Two strictly correlated electrons in a dot of 13 squares

In the continuous plane, the density ρ is constant on unit squares, listed with their lowest corners: A (3,0) 0.05, B (3,1) 0.1, C (1,2) 0.15, D (2,2) 0.2, E (3,2) 0.15, F (4,2) 0.1, G (0,3) 0.1, H (1,3) 0.2, J (2,3) 0.3, K (3,3) 0.2, L (0,4) 0.1, M (1,4) 0.15, P (2,4) 0.2. Pairs at distance d repel with w = 1/d. V is the least mean repulsion of any plan, a joint distribution of the 2 positions with density ρ.

Bounds on V are rounded outwards (lower ones down, upper ones up). Gaps come from the printed numbers.

With ∫rρ = (4.8, 6.5) and ∫r²ρ ≈ 36.93, the mean d² of a pair is at most about 2(36.93 − 65.29/2) = 8.57, which would need a fixed centre of mass. As w is falling and convex in d², V ≥ 0.341.

A plan on cell centres becomes a continuous one, with the same distances, when all particles slide together across their cells. This one gives V ≤ 0.426:
probability | cells | d² | repulsion, rounded
0.05 | AJ | 10 | 0.316
0.1 | BJ | 5 | 0.447
0.1 | CK | 5 | 0.447
0.05 | CP | 5 | 0.447
0.05 | DM | 5 | 0.447
0.15 | DP | 4 | 0.500
0.05 | EH | 5 | 0.447
0.1 | EM | 8 | 0.354
0.1 | FH | 10 | 0.316
0.05 | GJ | 4 | 0.500
0.05 | GK | 9 | 0.333
0.05 | HK | 4 | 0.500
0.1 | JL | 5 | 0.447

For a lower bound, take any plan and round each coordinate up or down at random, independently and without bias, to a mesh of spacing h. That adds a variance of h²/6 on average, so if w″ ≤ κ the repulsion rises by at most κh²/6 for each pair and axis, or κh²/3 in all. Lowering 1/d to (3c² − d²)/(2c³) for d < c makes κ = 2/c³. Whatever the plan, each cell's weight goes equally to its corners, giving node occupations m. So for any potential u on the nodes, the rounded plan costs at least the mesh bound, Σmu + min(repulsion − Σu), minimized over all their configurations. For h = 1 and c = 2.6, with an optimal u rounded:
y = 0, x = 3, 4: m = 0.0125, 0.0125; u = 0.019, 0
y = 1, x = 3, 4: m = 0.0375, 0.0375; u = 0.093, 0.054
y = 2, x = 1, 2, 3, 4, 5: m = 0.0375, 0.0875, 0.1125, 0.0875, 0.025; u = 0.149, 0.223, 0.206, 0.13, 0.054
y = 3, x = 0, 1, 2, 3, 4, 5: m = 0.025, 0.1125, 0.2125, 0.2125, 0.1125, 0.025; u = 0.101, 0.219, 0.316, 0.287, 0.169, 0.072
y = 4, x = 0, 1, 2, 3, 4: m = 0.05, 0.1375, 0.2125, 0.175, 0.05; u = 0.083, 0.202, 0.278, 0.259, 0.152
y = 5, x = 0, 1, 2, 3: m = 0.025, 0.0625, 0.0875, 0.05; u = 0.045, 0.121, 0.165, 0.148
Rounded down, Σmu is 0.4173 and the minimum is −0.0551, with particles at (2, 3) and (2, 3).

Finer meshes, with upper bounds from sliding plans across cells of side h (the best of which stands for V in gap/V), give
h | nodes | c | mesh bound | κh²/3, rounded up | V ≥ | V ≤ | gap/V | time
1 | 24 | 2.6 | 0.362 | 0.038 | 0.324 | 0.426 | 26% | 0.02 s
1/2 | 73 | 2.5 | 0.377 | 0.011 | 0.366 | 0.397 | 8.0% | 0.03 s
1/3 | 148 | 2.4 | 0.3818 | 0.0054 | 0.3764 | 0.3922 | 4.1% | 0.06 s
1/4 | 249 | 2.4 | 0.3826 | 0.0031 | 0.3795 | 0.3908 | 2.9% | 0.09 s
1/6 | 529 | 2.3 | 0.3855 | 0.0016 | 0.3839 | 0.3899 | 1.5% | 0.4 s
1/8 | 913 | 2.3 | 0.3857 | 0.0009 | 0.3848 | 0.3895 | 1.2% | 1 s

Averages over the finest plan (uncertified):
one electron in | its partner's position | distance
A, around (3.5, 0.5) | (2.5, 3.5) | 3.2
B, around (3.5, 1.5) | (2.2, 3.9) | 2.8
C, around (1.5, 2.5) | (3.1, 4.0) | 2.3
D, around (2.5, 2.5) | (1.9, 4.7) | 2.4
E, around (3.5, 2.5) | (1.5, 4.1) | 2.6
F, around (4.5, 2.5) | (1.9, 3.3) | 2.7
G, around (0.5, 3.5) | (3.0, 3.4) | 2.6
H, around (1.5, 3.5) | (3.9, 2.8) | 2.6
J, around (2.5, 3.5) | (2.3, 2.5) | 2.8
K, around (3.5, 3.5) | (1.2, 3.2) | 2.5
L, around (0.5, 4.5) | (2.7, 3.1) | 2.7
M, around (1.5, 4.5) | (3.0, 2.5) | 2.6
P, around (2.5, 4.5) | (2.3, 2.2) | 2.4